A donor in a parabolic dot and a tilted magnetic field

The dot has frequency 0.5 along an axis at sin²θ = 0.64 to z, and 1 across it, and B = 1 lies along z. In effective atomic units and without spin, H = ½(p + A)² + 0.26x² + ½y² + 0.365z² − 0.36xz − 1/r, with A = (−½y, ½x, 0). Enclose E, the lowest level with odd parity under inversion, in the 3D continuum.

Bounds, including intermediate ones, are rounded outwards (lower ones down, upper ones up), and each ε up to which W ≥ 0 is proved is rounded down. Gaps and percentages come from the printed numbers.

Expanded, H = H₀ − 1/r with H₀ = ½p² + 0.385x² + 0.625y² + 0.365z² − 0.36xz + ½L_z. Its normal modes have Ω⁶ − 3.25Ω⁴ + 2.23Ω² − 0.25 = 0, or Ω = 0.3730, 0.8756 and 1.531, with one quantum of 0.3730 for the odd parity. So its spectrum in the sector starts at E₀ ≈ 1.763.

By the diamagnetic inequality, 0.3(p + A)² − 1/r ≥ −0.5/0.6. The rest of H is at least 1.1019, so E ≥ 0.2685. Giving 0.15p² to the attraction puts its level n = 2 at −0.125/0.3. Then H₀ − 0.15p² has Ω⁶ − 2.425Ω⁴ + 1.095175Ω² − 0.05260938 = 0, or Ω = 0.23336, 0.72309 and 1.3593, with one quantum of 0.23336 for the odd parity, so it's at least 1.3912. Together, E ≥ 0.9745. From above, the trial function r e^(−λr) with nℓ, m = 2p, −1 has ⟨H⟩ = 0.5λ² − 0.5λ − 0.5 + 3.5775/λ², and λ = 1.8 gives E ≤ 1.3242.

To prove E ≥ ε, show that H − ε has no negative eigenvalue. For a share t of the kinetic energy, write H − ε = [t(p² + λ²)/2 − 1/r] + W. The bracket is diagonal in the Sturmians, which are Coulomb functions with the common exponent λ and ⟨1/r⟩ = 1. Its entries are tλn − 1, with n = radial nodes + ℓ + 1, so only the first few are negative. If W ≥ 0, then W ≥ WP(PWP)⁻¹PW for any projector P (Aronszajn), and with P on a few Sturmians that leaves a finite matrix.

Now P takes all Sturmians with n ≤ N. The upper bound is Rayleigh–Ritz's in the same shells, with its own λ, and both are checked in interval arithmetic.
N | functions | λ | t | lower | upper | gap/binding | seconds, given λ
2 | 3 | 2 | 0.23 | 1.025 | 1.27 | 0.34 | 0.02
3 | 6 | 2.7 | 0.1507 | 1.036 | 1.141 | 0.15 | 0.03
4 | 16 | 2 | 0.2254 | 1.0402 | 1.074 | 0.047 | 0.04
6 | 47 | 3 | 0.1263 | 1.0470 | 1.0519 | 0.0069 | 0.08
8 | 104 | 3 | 0.1261 | 1.04829 | 1.04884 | 7.7e-4 | 0.2
11 | 250 | 4 | 0.07809 | 1.048554 | 1.0485760 | 3.1e-5 | 0.9
14 | 511 | 4 | 0.07809 | 1.0485673 | 1.0485686 | 1.8e-6 | 5
With E₀ ≈ 1.76278491, the binding energy obeys 0.7142163 ≤ E₀ − E ≤ 0.7142177, and relative gaps use its lower end. The earlier lower bounds fall short of the best upper one by 109% (diamagnetic inequality) and 10% (shared kinetic energy). For a host like GaAs (mass 0.067, permittivity 12.5) the energy unit is 11.7 meV, so this level lies about 8.36 meV below E₀ at 6.75 T.

Keeping only the lowest angular momenta, at N = 11 and the same λ, with t searched afresh:
max ℓ | its weight in ψ at N = 14 (uncertified) | lower | upper
1 | 0.9545 | 1.0407 | 1.105
3 | 0.0432 | 1.04830 | 1.0532
5 | 0.0021 | 1.048552 | 1.04892
7 | 1.1e-4 | 1.048554 | 1.048598

At N = 11 and λ = 4, a small t leaves more Sturmians with tλn < 1, and a large t makes W ≥ 0 fail sooner:
t | 1/(tλ) | W ≥ 0 is proved up to ε = | lower
0.008 | 31.3 | 1.6898 | none found
0.02 | 12.5 | 1.5802 | none found
0.04 | 6.25 | 1.3975 | 1.04836
0.07809 | 3.20 | 1.0486 | 1.048554
0.15 | 1.67 | 0.3869 | 0.386

The best Ritz function's moments (uncertified), with the first trial's in brackets, are ⟨1/r⟩ ≈ 0.768 (0.900), ⟨x²⟩ ≈ 1.25 (0.926), ⟨y²⟩ ≈ 0.602 (0.926), ⟨z²⟩ ≈ 0.722 (0.463), ⟨xz⟩ ≈ 0.484 (0) and ⟨L_z⟩ ≈ −0.919 (−1.00).

Other levels, bounded the same way:
sector | level | lower | upper | level − E ≥ | ≤
even ℓ | 1 | 0.12689 | 0.12694 | −0.92168 | −0.92162

Varying a factor on the confining frequencies:
factor | E₀ | binding at least | at most
0.3 | 0.7349 | 0.54580 | 0.54582
0.7 | 1.279 | 0.64271 | 0.64273
1 | 1.763 | 0.71421 | 0.71422
1.4 | 2.442 | 0.80375 | 0.80377